A pseudospin-5/2 Bose gas with collision energies 0, 7, 2: bounds for all particle numbers

N bosons share the 6 states of a pseudospin f = 5/2, such as the lowest Landau level of a sphere with 5 vortices. With n_F the number of pairs of total spin F = 1, 3, 5,
H = 7 n₃ + 2 n₅.
Bound the ground-state energy E_N for every N, and the energy per pair e = lim 2E_N/N².

Bounds are rounded outwards (lower ones down, upper ones up). Gaps and percentages come from the printed numbers.

The energy per pair is linear in the fractions x_F of pairs with each F, and any condensate bounds it from above. In one Zeeman state the x_F are squared Clebsch–Gordan coefficients, and the energies are about 2 for |5/2⟩, 4.222 for |3/2⟩ and 2.819 for |1/2⟩. The lowest has x = (0, 0, 1). Among all superpositions of two Zeeman states, the following have the two lowest interior minima. The state √p |5/2⟩ + √(1 − p) |−5/2⟩ has 2 p² + 2 (1 − p)² + (247/63) p(1 − p), which is 499/252 ≤ 1.981 at p = 1/2. The state √p |3/2⟩ + √(1 − p) |−1/2⟩ has (38/9) p² + (296/105) (1 − p)² + (298/105) p(1 − p), which is at most 2.353 at p = 0.333. A search over all 6 amplitudes finds nothing below the best of these, so e ≤ 1.981, with x ≈ (0.357, 0.139, 0.504).

For k = 1, …, 5, the rank-k multipole's square, N + 2 Σ R_k(F) n_F with the 6j symbol R_k(F) = 6{5/2 5/2 F; 5/2 5/2 k}, isn't negative. So G_k = Σ R_k(F) x_F ≥ −1/(N − 1), which tends to 0. Minimizing over the x_F under such conditions bounds e from below. Start from e ≥ 0 at x₁ = 1, and each time impose the violated one that gains most.
1. G₄ = (−6 x₁ + 19 x₃ + x₅)/42 is −1/7 there. Imposing G₄ ≥ 0 gives e ≥ 1.680, at x₁ = 19/25 and x₃ = 6/25. In its place, G₃ (which was −0.31) would give 1.450 and G₁ (which was −0.89) would give 1.107.
2. G₃ = (−66 x₁ + 79 x₃ + 25 x₅)/210 is −0.149 there. Imposing G₃ ≥ 0 gives e ≥ 1.704, at x₁ = 11/35, x₃ = 1/15 and x₅ = 13/21. In its place, G₁ (which was −0.75) would give 1.700.
All 5 now hold. As Σ x_F = 1,
7 x₃ + 2 x₅ = 179/105 + (347/30) G₄ + (1/6) G₃,
so for every N, (179/105) N(N − 1) − (176/15) N ≤ 2E_N ≤ (499/252) N(N − 1).

Unrounded, the best condensate has G₁ = 0, G₂ ≈ 0.36, G₃ = 0, G₄ ≈ 0.024, G₅ ≈ 0.27. With its energy rounded up to 1.981, the excess of 0.277 over 1.704 comes from the certificate's terms (multiplier times value in the unrounded state), led by (347/30)·0.0238 for G₄ (99%). The other 1% is rounding.

Any q of the bosons have at least the q-particle ground energy, so that energy per pair also bounds e. It can be taken for the plain H, or after subtracting the best multiples of the G_k.
q | levels | e ≥, plain | e ≥, with G_k | gap | time
2 | 3 | 0.000 | 1.704 | 20% | <1 ms
3 | 6 | 0.946 | 1.704 | 20% | 0.1 s
4 | 12 | 0.946 | 1.704 | 20% | 40 ms
6 | 32 | 1.445 | 1.704 | 20% | 40 ms
8 | 73 | 1.543 | 1.704 | 20% | 60 ms
12 | 252 | 1.704 | 1.776 | 15% | 0.1 s
Gaps are shares of 71/21 − 1.981, the gain over the mean pair energy. So 1.776 ≤ e ≤ 1.981, with the lower bound from the row q = 12, whose own certificate isn't printed. With the energy capped at that upper bound, the linear program proves that the optimal condensate has 0.009 ≤ x₁ and a spin per boson, √(8.75 G₁), of at most 2.48.

At finite N, the bounds on E_N are:
N | ≥ (same certificate) | ≥ (linear program at this N) | ≤ (diagonalization) | ≤ (condensate)
9 | 8.5 | 34.2 | 59.1 | 71.3
12 | 42.1 | 68.0 | 112.5 | 130.7
16 | 110.7 | 137.1 | 213.5 | 237.7
24 | 329.7 | 344.9 | 510.5 | 546.6
40 | 1095.0 | 1095.0 | 1484.8 | 1544.6